The magnetization curve of the spin-½ Heisenberg polyacene strip

Each cell n ∈ ℤ has spins aₙ, bₙ, cₙ and dₙ of length ½ (ħ = 1), and

H = H₀ − h Sᶻ_total, with H₀ = Σₙ [aₙ·cₙ + bₙ·dₙ + cₙ·aₙ₊₁ + dₙ·bₙ₊₁ + aₙ·bₙ].

Bound M, the ground state's Sᶻ per cell, for h ≥ 0.

Bounds on energies, M and h are rounded outwards (lower ones down, upper ones up). Widths come from the printed bounds.

Let e(h) be the ground-state energy per cell. At h = 2, the translates of

K = a₁·c₁ + b₁·d₁ + c₁·a₂ + d₁·b₂ + 0.5 a₁·b₁ + 0.5 a₂·b₂ − aᶻ₁ − aᶻ₂ − bᶻ₁ − bᶻ₂ − 2 cᶻ₁ − 2 dᶻ₁

add up to H. The lowest sectors of K begin at −2.613 for total Sᶻ = 0 (20 states), −3.196 for 1 (15), −3.116 for 2 (6) and −2.75 for 3 (1). So e(2) ≥ −3.196.

Below, L ≤ e comes in the same way from clusters of up to ten spins, with the best added operator that cancels between translates. These are separate certificates, which are not printed, and L(2) = −3.118 improves on the bound from K. A matrix-product state with ⟨H₀⟩ ≤ ε and magnetization m (both rounded safely) gives e ≤ U = ε − hm, rounded up. Reversing all spins shows that M ≥ 0 for h > 0. A ground state at h is a trial state at h′, so (h′ − h)M ≤ U(h) − L(h′), and the best h′ on each side gives the last column. A cluster certificate proves M = 2 for h > 2.619.

h | ε | m | U | L | proved M
0 | −1.9544 | 0 | −1.9544 | −2.015 | within ±0.26
0.25 | −1.9333 | 0.1266 | −1.9649 | −2.028 | 0 to 0.41
0.5 | −1.8793 | 0.2716 | −2.0151 | −2.081 | 0.0002 to 0.53
0.75 | −1.7922 | 0.4108 | −2.1003 | −2.166 | 0.14 to 0.65
1 | −1.6603 | 0.5612 | −2.2215 | −2.278 | 0.28 to 0.80
1.25 | −1.4619 | 0.7368 | −2.3829 | −2.422 | 0.43 to 0.95
1.5 | −1.0982 | 1 | −2.5982 | −2.618 | 0.70 to 1.04
1.75 | −1.0982 | 1 | −2.8482 | −2.866 | 0.92 to 1.08
2 | −1.0982 | 1 | −3.0982 | −3.118 | 0.96 to 1.31
2.25 | −0.3448 | 1.3579 | −3.4 | −3.424 | 1.12 to 1.60
2.5 | 0.3828 | 1.6635 | −3.7759 | −3.798 | 1.40 to 1.90
2.75 | 1.25 | 2 | −4.25 | −4.25 | 2

The trial states stay at m ≈ 1 (1/2 of saturation) from h = 1.5 to 2, but with U − L up to 0.0198 there, M is held only loosely. The trial state at h = 1.5 has, averaged over n, ⟨aᶻₙ⟩ = 0.112, ⟨bᶻₙ⟩ = 0.112, ⟨cᶻₙ⟩ = 0.388, ⟨dᶻₙ⟩ = 0.388, ⟨aₙ·cₙ⟩ = −0.154, ⟨bₙ·dₙ⟩ = −0.154, ⟨cₙ·aₙ₊₁⟩ = −0.154, ⟨dₙ·bₙ₊₁⟩ = −0.154 and ⟨aₙ·bₙ⟩ = −0.484.

At h = 1.75, the rows 1.5 and 2 give (−2.618 + 2.8482)/0.25 ≤ M ≤ (−2.8482 + 3.118)/0.25. That interval depends on the cluster (a run of sites in the order a₁, b₁, c₁, d₁, a₂, …) as follows.

best of up to three clusters of each length, by the sum of both L | L(1.5) | L(2) | M(1.75) | width, as a part of saturation | time
a₁…b₂ | −2.81 | −3.196 | 0.15 to 1.40 | 63% | 0.1 s
b₁…d₂ | −2.71 | −3.173 | 0.55 to 1.30 | 38% | 0.2 s
a₁…d₂ | −2.65 | −3.15 | 0.79 to 1.21 | 21% | 0.4 s
a₁…a₃ | −2.628 | −3.124 | 0.88 to 1.11 | 12% | 1 s
first table (up to 10 spins) | −2.618 | −3.118 | 0.92 to 1.08 | 8.0% | 8 s

The rounded table can't prove an exactly flat plateau, but it limits how wide one can be. A state of magnetization M has ⟨H₀⟩ ≥ L + hM for every row of the first table. To be a ground state it must lie at or below every trial energy, which is possible only between the fields listed here for chosen values of M.

M | ⟨H₀⟩ ≥ | lowest h | highest h
0 | −2.015 | 0 | (−1.8793 + 2.015)/0.2716 ≤ 0.50
1 | −1.116 | (−1.116 + 1.4619)/(1 − 0.7368) ≥ 1.31 | (−0.3448 + 1.116)/(1.3579 − 1) ≤ 2.16